Casimir bounds for spins 3/2 and 5/2 on a 12-site fragment of the face-centred cubic lattice

Sites 1…5, 8…12 have spin s = 5/2; sites 6, 7 have spin s = 3/2. H = Σ J Sᵢ·Sⱼ over 21 bonds:
J = 1 on 1–2, 1–5, 1–6, 2–5, 2–6, 3–7, 3–8, 4–5, 4–8, 4–9, 5–6, 5–9, 5–10, 6–10, 7–8, 7–11, 7–12, 8–9, 8–11, 8–12, 11–12
Bound E₀, the lowest of its 9.7×10⁸ energies, by splitting H into solvable pieces.

Bounds, including those in the coupled state's steps, are rounded outwards (lower ones down, upper ones up). Gaps, the slack and its shares come from the printed numbers.

If H is a sum of pieces, E₀ is at least the sum of their lowest eigenvalues. S(A) sums the spins on the sites A, so S(A)² = Σ s(s+1) + 2Σ Sᵢ·Sⱼ. Two such spins of sizes a and b, coupled to c (written a ⊗ b → c), have S(A)·S(B) = [c(c+1) − a(a+1) − b(b+1)]/2. Images are under the 16 symmetries generated by (4 9), (11 12), (1 2) and (1 11)(2 12)(3 10)(5 8)(6 7).

Minimizing each bond, E₀ ≥ −13×(5/2)×(5/2 + 1) − 8×(3/2)×(5/2 + 1) = −155.75. That would need S₅·S(1,2,4,6,9,10) = −5×8.75 − 5.25 = −49, below its minimum −37.5.

A star is a site with some of its neighbours. A linear program shares the couplings among stars:
  0.5 S₅·S(1,2,4,6,9,10) ≥ −0.5×(5/2)×(14 + 1) = −18.75; likewise S₈·S(3,4,7,9,11,12)
  0.5 S₆·S(1,2,5,10) ≥ −0.5×(3/2)×(10 + 1) = −8.25; likewise S₇·S(3,8,11,12)
  0.5 S₁·S(2,5,6) ≥ −0.5×(5/2)×(13/2 + 1) = −9.375; likewise S₂·S(1,5,6), S₁₁·S(7,8,12) and S₁₂·S(7,8,11)
  0.5 S₄·S(5,8,9) ≥ −0.5×(5/2)×(15/2 + 1) = −10.625; likewise S₉·S(4,5,8)
  0.5 S₃·S(7,8) ≥ −0.5×(5/2)×(4 + 1) = −6.25; likewise S₁₀·S(5,6)
Pairs in several pieces get their full J: 2×0.5 = 1 on 1–2, 1–5, 1–6, 3–7, 3–8, 4–5, 4–9, 5–6 (and pairs equivalent by symmetry). So E₀ ≥ −2×18.75 − 2×8.25 − 4×9.375 − 2×10.625 − 2×6.25 = −125.25. No weights do better: ⟨Sᵢ·Sⱼ⟩ = −8.75 on 1–2, 4–9, 11–12; −6.25 on 1–5, 2–5, 4–5, 4–8, 5–9, 8–9, 8–11, 8–12; −3.75 on 1–6, 2–6, 7–11, 7–12; −4.5 on 3–7, 5–6, 6–10, 7–8; −8 on 3–8, 5–10 obeys all such inequalities at this energy. But it makes S(1,2,5,6)² = 30 + 2×(−8.75 − 2×6.25 − 2×3.75 − 4.5) = −36.5, below its minimum 0.

Adding triangles and tetrahedra:
  0.5 S(1,2,5,6)² ≥ 0; likewise S(7,8,11,12)²
  0.5 S₅·S(4,9,10) ≥ −0.5×(5/2)×(15/2 + 1) = −10.625; likewise S₈·S(3,4,9)
  0.5 S₃·S(7,8) ≥ −0.5×(5/2)×(4 + 1) = −6.25; likewise S₁₀·S(5,6)
  0.25 S(4,5,9)² ≥ 0.25×(1/2)×(3/2) = 0.1875; likewise S(4,8,9)²
  0.5 S₃·S₇ ≥ −0.5×(3/2)×(5/2 + 1) = −2.625; likewise S₆·S₁₀
Pairs in several pieces get their full J: 2×0.5 = 1 on 3–7, 3–8, 4–5, 4–9 (and pairs equivalent by symmetry). Subtract the squares' s(s+1) terms, 4.5×8.75 + 1×3.75 = 43.125. So E₀ ≥ −2×10.625 − 2×6.25 + 2×0.1875 − 2×2.625 − 43.125 = −81.75. Bicliques such as S(5,6)·S(1,2,10) gain nothing.

S(A)², S(B)² and S(A)·S(B) commute, so mixed pieces are solvable too, bonded or not:
  −(133/500) S(1,2)·S(4,5,9,10) + (73/500) S(1,2)² + (11/125) S(4,5,9,10)² is least at 5 ⊗ 7 → 12: −(133/500)×35 + (73/500)×30 + (11/125)×56 = −1/500 [2 images]
  −(38/125) S₃·S(4,8,9,11,12) + (69/1000) S(4,8,9,11,12)² is least at 5/2 ⊗ 11/2 → 8: −(38/125)×(55/4) + (69/1000)×(143/4) = −6853/4000 [2 images]
  −(17/500) S(4,9)·S(1,2,5,10) + (3/250) S(4,9)² + (2/125) S(1,2,5,10)² is least at 5 ⊗ 5 → 10: −(17/500)×25 + (3/250)×30 + (2/125)×30 = −1/100 [2 images]
  (18/25) S₅·S(1,2,4,9,10) + (81/1000) S(1,2,4,9,10)² is least at 5/2 ⊗ 21/2 → 8: (18/25)×(−115/4) + (81/1000)×(483/4) = −43677/4000 [2 images]
  S₆·S(1,2,5,10) + (47/250) S(1,2,5,10)² is least at 3/2 ⊗ 3 → 3/2: (−6) + (47/250)×12 = −468/125 [2 images]
Pairs in several pieces get their full J: 47/125 + 73/250 + 81/500 + 69/500 + 4/125 = 1 on 1–2; 81/500 + 69/500 − 17/500 − 133/500 = 0 on 1–4; 18/25 + 47/125 + 69/500 + 4/125 − 133/500 = 1 on 1–5; 47/125 + 81/500 + 4/125 − 133/500 − 38/125 = 0 on 1–10; 22/125 + 81/500 − 17/500 − 38/125 = 0 on 3–4; 18/25 + 47/125 + 22/125 + 4/125 − 38/125 = 1 on 3–8; 18/25 + 22/125 + 69/500 − 17/500 = 1 on 4–5; 2×22/125 + 2×81/500 + 2×69/500 + 2×3/125 = 1 on 4–9 (and pairs equivalent by symmetry). Subtract the squares' s(s+1) terms, (1117/250)×(35/4) = 7819/200. So E₀ ≥ −2×1/500 − 2×6853/4000 − 2×1/100 − 2×43677/4000 − 2×468/125 − 7819/200 = −8984/125.

Any state's mean energy bounds E₀ from above. A collinear state with 5, 6, 7, 8 down frustrates 1–2, 4–9, 5–6, 7–8, 11–12 and gives −10×6.25 − 6×3.75 + 2×3.75 + 3×6.25 = −58.75. In a coupled state Sᵢ acts as gᵢS(A) (projection theorem), with g = 1 at first. Joining A to B adds the energy K times the product S(A)·S(B), where K = Σ J gᵢgⱼ over the bonds between them:
  Align S(4,9) to 5: g = 1/2, inner bonds 1×6.25 = 6.25.
  S₁₁ with S₁₂, 5/2 ⊗ 5/2 → 4: product (20 − 8.75 − 8.75)/2 = 1.25, K = 1, energy 1.25; g scales by 1/2 and 1/2.
  S₁ with S₂, 5/2 ⊗ 5/2 → 3: product (12 − 8.75 − 8.75)/2 = −2.75, K = 1, energy −2.75; g scales by 1/2 and 1/2.
  S(1,2) with S₁₀, 3 ⊗ 5/2 → 11/2: product (35.75 − 12 − 8.75)/2 = 7.5, K = 0, energy 0; g scales by (12 + 7.5)/35.75 = 6/11 and 5/11.
  S₃ with S(11,12), 5/2 ⊗ 4 → 13/2: product (48.75 − 8.75 − 20)/2 = 10, K = 0, energy 0; g scales by (8.75 + 10)/48.75 = 5/13 and 8/13.
  S(1,2,10) with S₆, 11/2 ⊗ 3/2 → 4: product (20 − 35.75 − 3.75)/2 = −9.75, K = 2×1×(3/11) + 1×(5/11) = 1, energy −9.75; g scales by (35.75 − 9.75)/20 = 13/10 and −3/10.
  S(1,2,6,10) with S(4,9), 4 ⊗ 5 → 9: product (90 − 20 − 30)/2 = 20, K = 0, energy 0; g scales by (20 + 20)/90 = 4/9 and 5/9.
  S(1,2,4,6,9,10) with S₅, 9 ⊗ 5/2 → 13/2: product (48.75 − 90 − 8.75)/2 = −25, K = 2×1×(26/165) + 2×1×(5/18) + 1×(−2/15) + 1×(26/99) = 1, energy −25; g scales by (90 − 25)/48.75 = 4/3 and −1/3.
  S(3,11,12) with S₇, 13/2 ⊗ 3/2 → 5: product (30 − 48.75 − 3.75)/2 = −11.25, K = 1×(5/13) + 2×1×(4/13) = 1, energy −11.25; g scales by (48.75 − 11.25)/30 = 5/4 and −1/4.
  S(1,2,4,5,6,9,10) with S(3,7,11,12), 13/2 ⊗ 5 → 23/2: product (143.75 − 48.75 − 30)/2 = 32.5, K = 0, energy 0; g scales by (48.75 + 32.5)/143.75 = 13/23 and 10/23.
  S(1…7,9,10,11,12) with S₈, 23/2 ⊗ 5/2 → 9: product (90 − 143.75 − 8.75)/2 = −31.25, K = 1×(125/598) + 2×1×(130/621) + 1×(−5/46) + 2×1×(50/299) = 530/621, energy < −26.670.
So E₀ ≤ 6.25 + 1.25 − 2.75 − 9.75 − 25 − 11.25 − 26.670 = −67.920, with S = 9.

method | certified E₀ | relative gap to −68.466
21 bonds | ≥ −155.750 | 127%
+ 162 stars | ≥ −125.250 | 83%
+ 14 triangles and tetrahedra | ≥ −81.750 | 19%
+ 13 bicliques | ≥ −81.750 | 19%
10 pieces as above | ≥ −71.872 | 5.0%
best mixed pieces found on pairs, ≤ 6 connected sites, stars or bicliques (0.2 s) | ≥ −71.848 | 4.9%
SDP, ⟨O†O⟩ ≥ 0 for O linear in the spins (22 moments, <0.1 s) | ≥ −85.207 | 24%
SDP, O quadratic (486 moments, 0.3 s) | ≥ −68.921 | 0.66%
collinear | ≤ −58.750 | 14%
coupled | ≤ −67.920 | 0.80%
matrix-product state (40 multiplets kept, S = 10, 5 s) | ≤ −68.466 | 0

Uncertified ⟨Sᵢ·Sⱼ⟩, averaged over images, in the matrix-product state (coupled state in brackets): 1.25 (−0.75) on 1–2, −5.32 (−4.58) on 1–5, −3.46 (−3.06) on 1–6, −4.33 (−4.38) on 3–7, −6.65 (−6.55) on 3–8, −6.76 (−6.74) on 4–5, 6.25 (6.25) on 4–9, 3.46 (3.37) on 5–6. The last split's slack, −68.466 + 71.872 = 3.406, divides among its pieces by how far their means in that state (from unrounded correlations) exceed their minima:
piece | mean | minimum | share with images
−0.266 S(1,2)·S(4,5,9,10) + 0.146 S(1,2)² + 0.088 S(4,5,9,10)² | 0.77 | −0.002 | 45%
−0.304 S₃·S(4,8,9,11,12) + 0.069 S(4,8,9,11,12)² | −1.28 | −6853/4000 | 25%
S₆·S(1,2,5,10) + 0.188 S(1,2,5,10)² | −3.484 | −3.744 | 15%
−0.034 S(4,9)·S(1,2,5,10) + 0.012 S(4,9)² + 0.016 S(1,2,5,10)² | 0.14 | −0.01 | 9%
0.72 S₅·S(1,2,4,9,10) + 0.081 S(1,2,4,9,10)² | −10.834 | −43677/4000 | 5%
Rounding makes the shares total 99%.